Exactly solvable pieces for the spin-1/2 Heisenberg model on a 1/4-depleted simple cubic lattice, J = (1, 3/4)

Spins 1/2 sit on an infinite simple cubic lattice with 1/4 of its sites removed. Its 3D cell has three sites (A, B, C), and B(1,0,0) is B shifted by (1,0,0) cells. Each cell's six bonds form two symmetry classes:
class 1, J₁ = 1: A–B, A–B(1,0,0), A–B(0,0,−1), A–B(1,0,−1) (making sheets)
class 2, J₂ = 3/4: A–C, A–C(0,1,0) (making chains)
H = Σ J Sᵢ·Sⱼ counts each bond once, with ħ = 1. Bound the ground-state energy per site, e.

Decimal bounds are rounded outwards (lower ones down, upper ones up). Gaps and percentages come from the printed numbers.

Let cₖ be the mean of ⟨S·S⟩ over class k. The classes have 4/3 and 2/3 bonds per site, so e = (4/3)c₁ + (1/2)c₂. An operator inequality on a small piece, averaged over its symmetry copies, constrains c₁ and c₂ in any state. Minimizing e under such constraints gives a lower bound. A piece's sites are numbered as listed, and a sum of spins shares its letter with its quantum number.

Single bonds allow −3/4 ≤ c₁, c₂ ≤ 1/4, so e ≥ −11/8, with the optimum c = (−3/4, −3/4).

Stars.
(a) On the four-arm star {A, B, B(1,0,0), B(0,0,−1), B(1,0,−1)}, K = S₂+S₃+S₄+S₅ and T = S₁+K give S₁·K = (1/2)T(T+1) − (1/2)K(K+1) − 3/8, with minimum −3/2 at (K, T) = (2, 3/2) (next −1 at (1, 1/2), then 0 at (0, 1/2)). Its four bonds of class 1 give 4c₁ ≥ −3/2, which the last optimum's −3 violates.
(b) On the six-arm star {A, B, C, B(1,0,0), B(0,0,−1), C(0,1,0), B(1,0,−1)}, K = S₂+…+S₇ and T = S₁+K give S₁·K = (1/2)T(T+1) − (1/2)K(K+1) − 3/8, with minimum −2 at (K, T) = (3, 5/2) (next −3/2 at (2, 3/2), then −1 at (1, 1/2)). Its bonds 1–2, 1–4, 1–5, 1–7 (class 1) and 1–3, 1–6 (class 2) give 4c₁ + 2c₂ ≥ −2, which the last optimum's −9/2 violates.
By (a) and (b), e = (1/12)(4c₁) + (1/4)(4c₁ + 2c₂) ≥ −1/8 − 1/2 = −5/8, now at c = (−3/8, −1/4).

Complete multipartite pieces.
(c) On the square {A, A(1,0,0), B(1,0,0), B(1,0,−1)} (opposite corners first), K = S₁+S₂, L = S₃+S₄ and T = K+L give K·L = (1/2)T(T+1) − (1/2)L(L+1) − (1/2)K(K+1), with minimum −2 at (K, L, T) = (1, 1, 0) (next −1 at (1, 1, 1)). Its four bonds of class 1 give 4c₁ ≥ −2, which the last optimum's −3/2 satisfies.
They gain nothing, as c = (−3/8, −1/4) still satisfies the one inequality kept for these pieces.

Trial states give upper bounds.
Put B and C down and A up in every cell. Then 4 of 4 and 2 of 2 bonds are antiparallel, so c = (−1/4, −1/4) and e ≤ −11/24 < −0.4583.
On each antiparallel bond, with i up and j down, now apply exp(−2iθ SˣᵢSʸⱼ), and write s = sin θ, u = cos θ. These gates commute, and a partner of spin S shortens a site's mean spin by u^(2S). Summing 2S over a site's partners gives m = 6 (A), 4 (B) and 2 (C). With g = uᵐ⁻¹, a gated bond's ⟨S·S⟩ is multiplied by gᵢgⱼ + s(gᵢ + gⱼ):
  c₁ = −(1/4)u⁸ − (1/4)su³ − (1/4)su⁵
  c₂ = −(1/4)u⁶ − (1/4)su − (1/4)su⁵
At s = 0.23, c ≈ (−0.30434, −0.31854) and e ≤ −0.5650.

Each row keeps the pieces above it, except in the last column. Gaps run from the exact fractions above to the −0.5650 of the gated state, relative to its magnitude.
pieces added | inequalities kept for these pieces (the strongest for each left side) | e ≥ | gap | e ≥ from these and single bonds
single bonds | 4 | −1.3750 | 143% | −1.3750
stars | 6 | −0.6250 | 11% | −0.6250
complete multipartite pieces | 1 | −0.6250 | 11% | −1.0417
The last column also rests on:
  for complete multipartite pieces, e = (1/2)c₂ + (1/3)(4c₁) ≥ −3/8 − 2/3 = −25/24
Of the inequalities kept in all rows together, four aren't printed above, as no bound in the table needs them.

So −0.6250 ≤ e ≤ −0.5650. The gated state leaves slack 0.2826 in (a) and 0.1456 in (b). Multiplied by 1/12 and 1/4, that is 39% and 61% of the gap of 0.0600. With e ≤ −0.5650, the inequalities above force −0.375 ≤ c₁ ≤ −0.195; −0.610 ≤ c₂ ≤ −0.130.

Varying J₂ alone also uses:
  2c₁ + 2c₂ ≥ −3/2, from equal weights on the four-arm star {A, B, C, B(1,0,0), C(0,1,0)}
The bound is then a broken line:
J₂ | optimal c | e ≥
0 to 1 | (−3/8, −1/4) | −1/2 − (1/6)J₂
1 to 2 | (−1/4, −1/2) | −1/3 − (1/3)J₂